Diamagnetism and the Landau bound combined

(a) A particle in the plane has H = Π² + V, where Π = p − A and ħ = 2m = 1. The field curl A is B = 4r², and V = r²/2 − r/2. Enclose its lowest energy E₀ over all angular momenta.
(b) As in (a), with V = r²/2 − 2r.

Bounds are rounded outwards (lower ones down, upper ones up). Gaps and percentages come from the rounded numbers as printed.

(a) As [Π₁, Π₂] = iB, Π² − B is a square. By the diamagnetic inequality also Π² ≥ div W − W² for any radial field W, with div W = W′ + W/r. Mixing them in shares θ and 1 − θ gives H ≥ U = V + θB + (1 − θ)(div W − W²).

θ = 1 has U = 9r²/2 − r/2, and
  U + 1/72 = 9r²/2 − r/2 + 1/72 = (9/2)(r − 1/18)² ≥ 0
so E₀ ≥ −1/72 > −0.02.

θ = 0 with W = r/2 has
  U = r²/2 − r/2 + (1 − r²/4) = r²/4 − r/2 + 1
  U − 3/4 = r²/4 − r/2 + 1/4 = (1/4)(r − 1)² ≥ 0
so E₀ ≥ 3/4 = 0.75.

θ = 1/2 with W = 2r has
  U = r²/2 − r/2 + (1/2)·4r² + (1/2)(4 − 4r²) = r²/2 − r/2 + 2
  U − 15/8 = r²/2 − r/2 + 1/8 = (1/2)(r − 1/2)² ≥ 0
so E₀ ≥ 15/8 > 1.87.

Upper bound. Take A azimuthal, of size r³. Radial states see the potential r⁶ + r²/2 − r/2. The state ψ = e^(−a²r²/2) has ⟨rⁿ⁺²⟩/⟨rⁿ⟩ = (n + 2)/(2a²) and ⟨r⟩ = √π/(2a), and kinetic energy a². So ⟨H⟩ = a² + 6/a⁶ + 1/(2a²) − √π/(4a), which has a minimum near a = 1.44, and a = 3/2 gives E₀ ≤ 9/4 + 128/243 + 2/9 − √π/6 = 2915/972 − √π/6 < 2.71.

So 1.87 ≤ E₀ ≤ 2.71, a gap of 32% of ⟨Π²⟩ (2.61). Numerically (uncertified) E₀ ≈ 2.546. On the same scale the lower bounds −0.02, 0.75 and 1.87 miss it by 98%, 69% and 26%, and the upper by 6.3%.

(b) θ = 1 has U = 9r²/2 − 2r, and
  U + 2/9 = 9r²/2 − 2r + 2/9 = (9/2)(r − 2/9)² ≥ 0
so E₀ ≥ −2/9 > −0.23.

θ = 0 with W = 0 has
  U = r²/2 − 2r
  U + 2 = r²/2 − 2r + 2 = (1/2)(r − 2)² ≥ 0
so E₀ ≥ −2.

θ = 2/3 with W = 2r has
  U = r²/2 − 2r + (2/3)·4r² + (1/3)(4 − 4r²) = 11r²/6 − 2r + 4/3
  U − 26/33 = 11r²/6 − 2r + 6/11 = (11/6)(r − 6/11)² ≥ 0
so E₀ ≥ 26/33 > 0.78.

Upper bound. Take A azimuthal, of size r³. Radial states see the potential r⁶ + r²/2 − 2r. The state ψ = e^(−a²r²/2) has ⟨rⁿ⁺²⟩/⟨rⁿ⟩ = (n + 2)/(2a²) and ⟨r⟩ = √π/(2a), and kinetic energy a². So ⟨H⟩ = a² + 6/a⁶ + 1/(2a²) − √π/a, which has a minimum near a = 1.40, and a = 3/2 gives E₀ ≤ 9/4 + 128/243 + 2/9 − 2√π/3 = 2915/972 − 2√π/3 < 1.82.

So 0.78 ≤ E₀ ≤ 1.82, a gap of 40% of ⟨Π²⟩ (2.63). Numerically (uncertified) E₀ ≈ 1.541. On the same scale the lower bounds −0.23, −2.00 and 0.78 miss it by 67%, 135% and 29%, and the upper by 11%.